Temple's bound with a proved gap for a 12-site piece of the triangular lattice in the Hubbard model

The sites, with one orbital each, lie on a triangular grid:

 1   2
   3   4       5   6
     7   8   9  10
  11  12

The 19 nearest-neighbour bonds are 1–2–3–4, 5–6, 7–8–9–10, 11–12, 1–3, 2–4, 3–7, 4–7, 4–8, 5–9, 5–10, 6–10, 7–11, 7–12 and 8–12. The Hamiltonian is H = −t Σ hᵢⱼ + U Σ nᵢ↑nᵢ↓, where hᵢⱼ = Σσ (c†ᵢσ cⱼσ + h.c.) hops along a bond. Here t = −1 and U = 1.5, so energies are in units of |t|.

With five electrons and total spin 1/2, this finite lattice model has 8,580 multiplets, with energies E₀ ≤ E₁ ≤ …. We bound E₀ from both sides, using only products of the Hamiltonian with vectors.

Bounds are rounded outwards: lower ones (including Temple's ρ) down, and upper ones (the mean energies) up. Differences and percentages come from the printed numbers.

Temple's inequality says that a state with mean energy m and variance σ² gives E₀ ≥ m − σ²/(ρ − m), provided that m < ρ ≤ E₁. It follows from ⟨(H − E₀)(H − ρ)⟩ ≥ 0. A Ritz value for E₁ is an upper bound, so it can't serve as ρ. But the repulsion is positive, so no level Eⱼ falls as U grows, and at U = 0 all are known. The one-electron levels are −2.1932, −1.8433, −1.5515, −1.2408, −1, −0.6910, −0.4839, 0.1200, 0.6789, 2.0230, 2.6125 and 3.5694. Listing their occupations from the lowest up, the free doublets begin:

level | occupations | energy
E₀ | 221 | −9.6245
E₁ | 212 | −9.3327
E₂ | 2201 | −9.3138
E₃ | 22001 | −9.0730
E₄–E₅ | 2111 | −9.0220
E₆ | 122 | −8.9828
E₇–E₈ | 21101 | −8.7812
E₉ | 220001 | −8.7640
E₁₀ | 2021 | −8.7302
E₁₁ | 2102 | −8.7113
E₁₂–E₁₃ | 1211 | −8.6721
E₁₄ | 2200001 | −8.5569

The free E₁ gives ρ = −9.333, but at U = 1.5 the best trial state has m = −8.858441, which is above it. So start from E₁₄ ≥ −8.557 and raise U in steps, with the start and the steps planned from the numerical low spectrum up to the final U. Eⱼ ≥ x means that at most j levels lie below x, so finding i of them in a window under x leaves at most j − i below the window, there and at all larger U. Residuals verify each value to 10⁻⁴ (0.5 s in all, without the planning).

U | known | eigenvalues found below that | conclusion
0.15 | E₁₄ ≥ −8.557 | −8.5801, −8.5849, −8.6259, −8.6479, −8.6562, −8.6997, −8.7239 | E₇ ≥ −8.724
0.4 | E₇ ≥ −8.724 | −8.7512 | E₆ ≥ −8.752
0.55 | E₆ ≥ −8.752 | −8.7642, −8.7712, −8.7892 | E₃ ≥ −8.790
0.95 | E₃ ≥ −8.790 | −8.8010 | E₂ ≥ −8.802
1.2 | E₂ ≥ −8.802 | −8.8110 | E₁ ≥ −8.812

So ρ = −8.812 is valid at U = 1.5, whereas such a chain from E₇ or E₁₂ is estimated to end near −8.94 or −8.83. The trial states are Lanczos vectors grown from the free ground doublet, which has Σ⟨nᵢ↑nᵢ↓⟩ = 0.0066 + 0.0486 + 0.0684 + 0.1131 + 2×0.0047 + 0.0056 + 0.2213 + 0.1020 + 0.0626 + 0.0094 + 0.0154 = 0.6624, and so m ≈ −9.6245 + 1.5×0.6624. The tridiagonal matrix begins with −8.63, −2.78, −1.44, 0.23, 2.81 on its diagonal and 0.96, 3.15, 3.76, 4.93 beside it. Lehmann's bound is Temple's for the vector of the same Krylov space that makes it highest. Widths are shares of the 0.228 that m gains in all.

Lanczos steps | m ≥ E₀ | σ² | ρ − m | Temple | width | Lehmann | width
0 | −8.630 | 0.925 | −0.182 | no bound | – | no bound | –
1 | −8.785 | 0.248 | −0.027 | no bound | – | no bound | –
2 | −8.82755 | 0.102 | 0.01555 | −15.4 | 2883% | −14.2 | 2356%
3 | −8.8428 | 0.0552 | 0.0308 | −10.64 | 788% | −9.96 | 490%
4 | −8.8496 | 0.0239 | 0.0376 | −9.49 | 281% | −9.23 | 167%
6 | −8.8549 | 0.00696 | 0.0429 | −9.02 | 72% | −8.936 | 36%
8 | −8.856 | 0.00267 | 0.044 | −8.917 | 27% | −8.882 | 11%
10 | −8.857 | 0.00145 | 0.045 | −8.890 | 14% | −8.868 | 4.8%
12 | −8.8577 | 0.000986 | 0.0457 | −8.880 | 9.8% | −8.8631 | 2.4%
15 | −8.8581 | 0.000634 | 0.0461 | −8.872 | 6.1% | −8.8606 | 1.1%
20 | −8.85836 | 0.000128 | 0.04636 | −8.8612 | 1.2% | −8.85897 | 0.27%
25 | −8.858425 | 0.000036 | 0.046425 | −8.85921 | 0.34% | −8.85859 | 0.072%
30 | −8.858441 | 0.0000098 | 0.046441 | −8.85866 | 0.096% | −8.858483 | 0.018%

Taking E₀ ≈ −8.858441, after six steps the upper bound is off by 0.0035 and Temple's by 0.16. The inequality allows the admixed states to sit at ρ, 0.0464 above E₀, while their typical excitation energy σ²/(m − E₀) is 0.00696/0.0035 ≈ 2.0. The numerical E₁ ≈ −8.717 in place of ρ would narrow Temple's last bracket by a factor of 3.05. Temple's last bound is −8.85866, and Lehmann's best gives −8.858483 ≤ E₀ ≤ −8.858441. This doublet is nondegenerate, with the next at least 0.046441 higher.